The best shape of cluster for the periodic Anderson model on the simple cubic lattice at n = 7/4

Spin-½ electrons move on an infinite three-dimensional lattice. Each site i also has a second orbital, labelled i′. The bond vectors, in the lattice basis, are (1,0,0), (0,1,0), (0,0,1). Each site has six bonds.

  H = −Σ_bonds t T_ij + Σ_sites [U₂ d_i′ + ε′ n_i′ − v T_ii′],

with T_ij = Σ_σ (c†_iσ c_jσ + h.c.), n_i = n_i↑ + n_i↓ and d_i = n_i↑ n_i↓. Here t = 1, U₂ = 4, ε′ = −1 and v = 0.75. There are n = 7/4 electrons per site, and e is the ground-state energy per site.

Which of these clusters of four sites gives the highest lower bound on e? Sites are named by position, so 100 is the site at (1,0,0).
  (a) 000 001 010 101
  (b) 000 001 010 100
  (c) 000 001 010 011

Bounds are rounded outwards (lower ones down, upper ones up). Gaps come from the printed numbers.

Averaging a ground state over the lattice's symmetries keeps its energy and gives equivalent terms equal means. So if a cluster operator h has the same total coefficient, for each type of term, as one cell of H − μ Σ (n_i + n_i′), then e − 1.75μ = ⟨h⟩, which is at least the lowest level λ of h over all sectors of particle number and Sᶻ. Each bound has its own best μ, and a cluster's means refer to a mixture of the lowest states of h with the right density. A cell has three bonds, so with the sites numbered as listed, equal weights are:
cluster | bonds | shape | weight of a bond | of a site
(a) | 12 13 24 | path | 1 | 1/4
(b) | 12 13 14 | star | 1 | 1/4
(c) | 12 13 24 34 | 4-ring | 3/4 | 1/4

Upper bounds come from trial states. Uncorrelated sites, filled at random so as to minimize just the on-site terms, have energy about −1.7648. A Hartree–Fock state in a doubled cell (local spins up to 0.42 per orbital, hardly any net spin) gives e ≤ −3.1430. Separate rods holding 1/2 of the bonds, in matrix-product states of bond dimension 50, give e ≤ −2.6477. A gap is the distance from a lower bound to −3.1430, relative to the energy −1.7648 + 3.1430 = 1.3782 gained over the uncorrelated sites.

Each bound is at its best μ. N lists the particle numbers in one optimal mixture, with uncertified probabilities.
cluster | equal weights | optimized weights | gap | N | seconds
(a) | −5.4144 | −5.1932 | 149% | 7 | 9
(b) | −4.8757 | −4.5418 | 101% | 5 (0.006), 6 (0.099), 7 (0.824), 8 (0.035), 9 (0.018), 10 (0.011), others (0.007) | 19
(c) | −4.3778 | −4.3778 | 90% | 7 | 2

Cluster (c) is best either way. Here a cluster with more bonds always gives the better optimized bound. Reweighting helps (b) most, by 0.3339.

The weights of (a), at μ = −0.79, round to
  h = −0.68(T_11′ + T_22′)/2 − 0.07(T_33′ + T_44′)/2 − 1.48 T_12 − 1.52(T_13 + T_24)/2 + 3.83(d_1′ + d_2′)/2 + 0.17(d_3′ + d_4′)/2 − 0.18(n_1′ + n_2′)/2 − 0.03(n_3′ + n_4′)/2 + 0.58(n_1 + n_2)/2 + 0.21(n_3 + n_4)/2.
With 0, 1, 2, … electrons the lowest levels are about 0.00, −1.60, −3.21, −3.49, −3.75, −3.780, −3.807, −3.811, −3.808, −3.74, −3.66, −3.24, −2.72, −1.16, 0.62, 2.87, 5.16. The proved minimum gives e ≥ −3.8107 − 0.79 × 1.75 = −5.1932.

The weights of (b), at μ = −0.79, round to
  h = −0.75 T_11′ − 3(T_12 + T_13 + T_14)/3 + 4 d_1′ − 0.21 n_1′ + 0.79 n_1.
The levels are about 0.00, −1.56, −3.09, −3.159, −3.159, −3.159, −3.159, −3.159, −3.159, −3.159, −3.159, −3.159, −3.159, −3.159, −1.40, 1.14, 5.16. The proved minimum gives e ≥ −3.1593 − 0.79 × 1.75 = −4.5418.

For (c) the weights, at μ = −0.14, round to
  h = −0.75(T_11′ + T_22′ + T_33′ + T_44′)/4 − 3(T_12 + T_13 + T_24 + T_34)/4 + 4(d_1′ + d_2′ + d_3′ + d_4′)/4 − 0.86(n_1′ + n_2′ + n_3′ + n_4′)/4 + 0.14(n_1 + n_2 + n_3 + n_4)/4.
The levels are about 0.00, −1.49, −2.98, −3.30, −3.61, −3.86, −4.112, −4.133, −4.133, −3.97, −3.79, −3.04, −2.25, −1.42, −0.60, 0.98, 2.56. The proved minimum gives e ≥ −4.1334 − 0.14 × 1.75 = −4.3784. A separate certificate, not shown, has less rounded coefficients, and its own minimum over all particle numbers gives −4.3778.

The gap 1.2348 of (c) splits among the terms of H by the difference of their uncertified means:
term | coefficient per site | mean in the bound | in the best trial state | part of the gap
T_ii′ | −0.75 | 0.88550 | 0.62047 | 0.1988
T_ij | −3 | 0.98487 | 0.61665 | 1.1047
d_i′ | 4 | 0.01879 | 0.01246 | −0.0253
n_i′ | −1 | 0.83416 | 0.87753 | −0.0434

Two shapes can share H, each adding its own λ. Pairing (c) with (b) gains nothing at this precision. No other pair was tried.

Result: −4.3778 ≤ e ≤ −3.1430, a gap of 90%. The lower bound comes from the separate certificate for cluster (c).

With U₂ tripled, the optimized bounds become (a) −5.1749, (b) −4.5152 and (c) −4.3264, so the lead is unchanged.